Three protons and four neutrons in the 0f7/2 shell with pairing and a hexadecapole force: bounds on the lowest I = 5/2, T = 1/2 level

Three protons and four neutrons occupy one j = 7/2 orbit, a finite basis of 16 states, as in the simplest model of ⁴⁷V on a ⁴⁰Ca core. In MeV,
H = −1.5 n₀ − 0.37 n₁ + 0.33 n₂ + 0.44 n₃ − 0.11 n₄ − 0.45 n₅ + 0.33 n₆ − 0.07 n₇,
where n_J counts the pairs of angular momentum J = 0, …, 7 (isospin 1 for even J, 0 for odd). The pair energies are those of a hexadecapole–hexadecapole attraction, rounded, with a further 0.5 MeV of attraction for J = 0. Bound E, the lowest of the 16 levels with total spin I = 5/2 and isospin T = 1/2.

Bounds are rounded outwards (lower ones down, upper ones up), and the certificate's collected terms down. Gaps and percentages come from the printed numbers.

⟨H⟩ depends only on the mean n_J ≥ 0, so minimizing it under any conditions that every state obeys bounds E from below. There are 7·6/2 = 21 pairs, so E ≥ 21·(−1.5) = −31.5. Written as a sum over pairs, T² fixes Y = n₀ + n₂ + n₄ + n₆ at T(T + 1)/2 + 3·7·5/8 = 27/2. Likewise I² fixes X = 2 n₁ + 6 n₂ + 12 n₃ + 20 n₄ + 30 n₅ + 42 n₆ + 56 n₇ at I(I + 1) + 7·5·j(j + 1) = 35/4 + 2205/4 = 560. These sum rules give −14.68, at n₀ = 61/6, n₆ = 10/3 and n₇ = 15/2.

The square of the rank-k multipole operator (k = 2, …, 7) can't be negative. Recoupled into pairs, it is G_k = 7 + 2 Σ R_k(J) n_J ≥ 0, with R_k(J) = −8(−1)^J{7/2 7/2 J; 7/2 7/2 k} (a 6j symbol). The isovector one (k ≥ 1) is G′_k = 21 + 2 (Σ_(J even) − 3 Σ_(J odd)) R_k(J) n_J ≥ 0. The SO(5) quasi-spin Casimir gives n₀ = [(7 − v)(15 − v)/4 + t(t + 1) − 3/4]/8 at seniority v and reduced isospin t. State counting allows (v, t) = (3, 3/2), (3, 1/2), (5, 3/2), (5, 1/2) and (7, 1/2), with n₀ = 15/8, 3/2, 1, 5/8 and 0, so n₀ ≤ 15/8.

Of these 14 inequalities the minimum violates seven. Each step imposes the violated one that raises the bound most. Only the closest runners-up are named, and bounds come from the unrounded minima.
1. Imposing n₀ ≤ 15/8 gives E ≥ −5.97, at n₀ = 15/8, n₄ = 93/8, n₅ = 185/52 and n₇ = 205/52. In its place, G₇ (which was −13) would give −8.03, G₅ (which was −14) would give −8.71 and G′₁ (which was −32) would give −11.02.
2. G₅ = 7 − (6006 n₀ + 286 n₁ − 3146 n₂ + 78 n₃ + 2678 n₄ − 2178 n₅ + 742 n₆ − 98 n₇)/3003 is −4.41 there. Imposing G₅ ≥ 0 gives E ≥ −5.55, at n₀ = 15/8, n₄ ≈ 8.044, n₅ ≈ 6.588, n₆ ≈ 3.581 and n₇ ≈ 0.9119. In its place, G′₁ (which was −8.6) would give −5.79 and G′₅ (which was −1.2) would give −5.84.
3. G′₅ = 21 − (6006 n₀ − 858 n₁ − 3146 n₂ − 234 n₃ + 2678 n₄ + 6534 n₅ + 742 n₆ + 294 n₇)/3003 is −5.23 there. Imposing G′₅ ≥ 0 gives E ≥ −4.97, at n₀ = 15/8, n₂ ≈ 1.17, n₄ ≈ 8.36, n₅ ≈ 4.70, n₆ ≈ 2.09 and n₇ ≈ 2.80. In its place, G₂ (which was −3.1) would give −5.24.
4. G′₁ = 21 − (126 n₀ − 354 n₁ + 102 n₂ − 234 n₃ + 46 n₄ − 18 n₅ − 42 n₆ + 294 n₇)/63 is −1.08 there. Imposing G′₁ ≥ 0 gives E ≥ −4.95, at n₀ = 15/8, n₁ ≈ 0.0722, n₂ ≈ 1.12, n₄ ≈ 8.26, n₅ ≈ 4.71, n₆ ≈ 2.25 and n₇ ≈ 2.71.
Now all 14 hold. For a certificate, subtract the conditions with rounded multipliers, collect terms, and give all 21 pairs the lowest coefficient:
H ≥ H − 0.83 (15/8 − n₀) − 0.1517 G₅ − 0.1547 G′₅ − 0.01861 G′₁ − 0.504 (Y − 27/2) − 0.009839 (X − 560)
≥ 6.0561 − 0.5240 n₀ − 0.5241 n₁ − 0.5239 n₂ + 0.2446 n₃ − 0.5240 n₄ − 0.5240 n₅ − 0.5240 n₆ − 0.5240 n₇
≥ 6.0561 − 21·0.5241 ≥ −4.95.
Leaving out one group at a time, the linear program falls to −5.89 without seniority, to −5.48 without the odd-rank G_k and to −5.24 without the G′_k, and can spare the even-rank G_k.

Trial states in this sector bound E from above. One of greatest G₂, with n_J ≈ 1.58, 1.12, 4.12, 1.38, 3.01, 0.96, 4.80, 4.04, gives E ≤ −0.27. The best I = 5/2, T = 1/2 vector in 279 determinants (60 ms), with n_J ≈ 1.31, 0.83, 2.20, 1.02, 5.54, 3.13, 4.45, 2.52, gives E ≤ −1.82. The best vector's excess of 3.13 MeV over −4.95 comes from the certificate's terms (multiplier times value in the unrounded state), led by 0.1547·7.90 for G′₅ (39%), 0.7687·1.02 for n₃ (25%), 0.83·0.567 for (15/8 − n₀) (15%), 0.1517·2.90 for G₅ (14%) and 0.01861·11.3 for G′₁ (7%).

For O of the form a†a†a† (T1) or a†a†a (T2), the three-body terms of O†O + OO† ≥ 0 cancel, which leaves 37 matrix conditions on the n_J, of size ≤ 8. Step 4 violates 19, above all T2 at rank 5/2 and isospin 1/2. That one implies −44 n₀ + 141 n₁ + 58 n₂ + 146 n₃ − 23 n₄ − 7 n₅ + 4 n₆ − 7 n₇ ≥ 0, where step 4 has −240, and this cut alone gives −4.48. With all 37, a minimum (uncertified) has n_J ≈ 1.88, 1.15, 1.55, 0.08, 5.58, 4.01, 4.50, 2.26.
conditions | E ≥ | gap | time
sum rules | −14.68 | 487% | <1 ms
linear program | −4.95 | 119% | 1 ms
+ T1 | −4.03 | 84% | 20 ms
+ T2 | −3.78 | 74% | 50 ms
Gaps to the upper bound are shares of the 2.64 MeV of binding below 0.82, the mean energy of all T = 1/2 states. So −3.78 ≤ E ≤ −1.82 MeV, with the lower bound from the T2 row, whose own certificate isn't printed.

Nearby spins have these numbers of levels, two lower bounds and upper bound.
I | levels | linear program | + T1, T2 | E ≤
1/2 | 7 | −4.72 | −3.42 | −1.77
3/2 | 11 | −5.00 | −3.84 | −2.86
5/2 | 16 | −4.95 | −3.78 | −1.82
7/2 | 20 | −5.50 | −4.12 | −3.30
9/2 | 20 | −4.79 | −3.57 | −2.64
11/2 | 21 | −4.67 | −3.40 | −2.00
13/2 | 20 | −4.22 | −2.87 | −1.51
15/2 | 17 | −4.37 | −2.93 | −2.01
The lowest T = 1/2 level lies at or below −3.30. Run on all 16 possible spins, listed or not, the linear program leaves I ≤ 19/2 for it, the least bound among the rest being −2.77 at I = 21/2. Adding T1 and T2 leaves I ≤ 11/2, the least bound among the rest being −2.93 at I = 15/2.